Building a superpotential for a Coulomb-plus-logarithmic potential for charmonium, one function at a time

In the continuum in three dimensions, H = −0.625∇² + V(r), in GeV and GeV⁻¹, for two quarks of mass 1.6, with V(r) = −0.3/r + 0.6 ln r. Bound the lowest level E with ℓ = 0 and with ℓ = 1 by factorizing H. Errors are relative to the kinetic energy.

Bounds are rounded outwards (lower ones down, upper ones up). Errors come from the printed numbers, unless stated otherwise.

For ℓ = 0 and any φ(r), let A = d/dr − 1/r + φ. On reduced radial functions H = 0.625A†A + L, where L = V + 0.625(φ′ + 2φ/r − φ²), so E ≥ inf L (Barta), as A†A ≥ 0. If the solution of Au = 0 has a finite norm and energy, it gives the upper bound ⟨L⟩. Maximizing inf L is a convex problem. Of 27 candidate terms, each step adds the one that does best and can be rounded and proved in interval arithmetic, with near ties going to the shorter formula. A few of the others, picked by rank, are compared with it, using unrounded and uncertified optima. The tables give each step's bounds, L at a few radii, and the time to round and prove the lower bound. Errors are measured from the middle of the node count's interval.

1. Alone, a constant leaves an error of 30%. Using 1/(5 + r) instead would make it 1.7 times as large, and using e^(−0.2r) instead would make it 1.8 times as large. With φ = 0.8, L = 0.7/r − 0.4 + 0.6 ln r ≥ 0.292, tightest at r ≈ 1.2. Here u = r exp(−0.8r).
2. Adding 1/(2 + r) removes 97% of the error. That gain would be 96% as large with e^(−0.5r), 88% with r/(25 + r²) and under 1% with 1/r. With φ = 1.39 − 2.044/(2 + r), L = 1.4375/r − 1.2075625 + 0.6 ln r − 2.555/(r(2 + r)) + 3.55145/(2 + r) − 1.33371/(2 + r)² ≥ 0.4122, tightest at r ≈ 0.65 and 2.0. Here u = r (2 + r)^(2.044) exp(−1.39r).
3. Adding r e^(−2r) removes 80% of the error. That gain would be 72% as large with r/√(4 + r²), 9.3% with 1/(0.5 + r) and under 1% with 1/r. With φ = 1.446 − 2.291/(2 + r) + 0.164r e^(−2r), L = 1.5075/r − 1.3068225 + 0.6 ln r − 2.86375/(r(2 + r)) + 4.1409825/(2 + r) − 1.848550625/(2 + r)² + 0.3075e^(−2r) − 0.50143r e^(−2r) + 0.469655r e^(−2r)/(2 + r) − 0.01681r²e^(−4r) ≥ 0.41562, tightest at r ≈ 0.32, 1.1 and 2.7.

A validated node count gives 0.41648261 < E < 0.41648262, with a kinetic energy near 0.421.
step | lower | error | upper | error | L(0.2) | L(0.84) | L(1.6) | L(2.6) | L(5) | time
1 | 0.292 | 30% | 0.432 | 3.7% | 2.134 | 0.329 | 0.320 | 0.443 | 0.706 | 4 ms
2 | 0.4122 | 1.0% | 0.416540 | 0.014% | 0.5462 | 0.4133 | 0.4129 | 0.4140 | 0.4527 | 20 ms
3 | 0.41562 | 0.20% | 0.4164876 | 0.0012% | 0.42404 | 0.41597 | 0.41609 | 0.41567 | 0.4323 | 50 ms

Refitting without one term multiplies the final unrounded error by 130 (a constant), 45 (1/(2 + r)) and 4.9 (r e^(−2r)). At step 3 the dual optimum (uncertified), the lowest-energy distribution that these terms can't rule out, puts probabilities 0.0546, 0.5162 and 0.4292 at r ≈ 0.3254, 1.075 and 2.655. Its ⟨r⟩ ≈ 1.71 and ⟨V⟩ ≈ −0.00582 compare with the true 1.71 and −0.00498.

For ℓ = 1, L = V + 0.625(φ′ + 4φ/r − φ²).

1. Alone, a constant leaves an error of 18%. Using 1/(10 + r) instead would make it 1.6 times as large, and using e^(−0.1r) instead would make it 1.7 times as large. With φ = 0.8, L = 1.7/r − 0.4 + 0.6 ln r ≥ 0.824, tightest at r ≈ 2.8. Here u = r² exp(−0.8r).
2. Adding 1/(5 + r) removes 97% of the error. That gain would be 98% as large with r e^(−0.1r). With φ = 1.47 − 5.74/(5 + r), L = 3.375/r − 1.3505625 + 0.6 ln r − 14.35/(r(5 + r)) + 10.54725/(5 + r) − 17.00475/(5 + r)² ≥ 0.8875, tightest at r ≈ 2.1 and 5.4. Here u = r² (5 + r)^(5.74) exp(−1.47r).
3. Adding r/√(1 + r²) removes 89% of the error. That gain would be 97% as large with r/(4 + r²). With φ = 1.304 − 5.534/(5 + r) + 0.1439r/√(1 + r²), L = 2.96/r − 1.06276 + 0.6 ln r + 0.4496875/√(1 + r²) − 0.234557r/√(1 + r²) − 13.835/(r(5 + r)) + 9.02042/(5 + r) − 0.01294200625r²/(1 + r²) + 0.99542825r/((5 + r)√(1 + r²)) − 15.6819725/(5 + r)² − 0.0899375r²/(1 + r²)^(3/2) ≥ 0.88947, tightest at r ≈ 1.9 and 4.1.

A validated node count gives 0.88972516 < E < 0.88972517, with a kinetic energy near 0.356.
step | lower | error | upper | error | L(0.8) | L(1.9) | L(3) | L(4.4) | L(7) | time
1 | 0.824 | 18% | 0.902 | 3.4% | 1.591 | 0.880 | 0.826 | 0.875 | 1.010 | 4 ms
2 | 0.8875 | 0.63% | 0.889770 | 0.013% | 0.9546 | 0.8877 | 0.8884 | 0.8881 | 0.8891 | 20 ms
3 | 0.88947 | 0.072% | 0.8897265 | 0.00038% | 0.89012 | 0.88947 | 0.88962 | 0.88951 | 0.89411 | 60 ms

At step 3 the dual optimum (uncertified), the lowest-energy distribution that these terms can't rule out, puts probabilities 0.011, 0.416 and 0.573 at r ≈ 0.628, 1.92 and 4.11. Its ⟨r⟩ ≈ 3.16 and ⟨V⟩ ≈ 0.534 compare with the true 3.17 and 0.534.

These factorizations alone put the excitation energy between 0.4729 and 0.4742.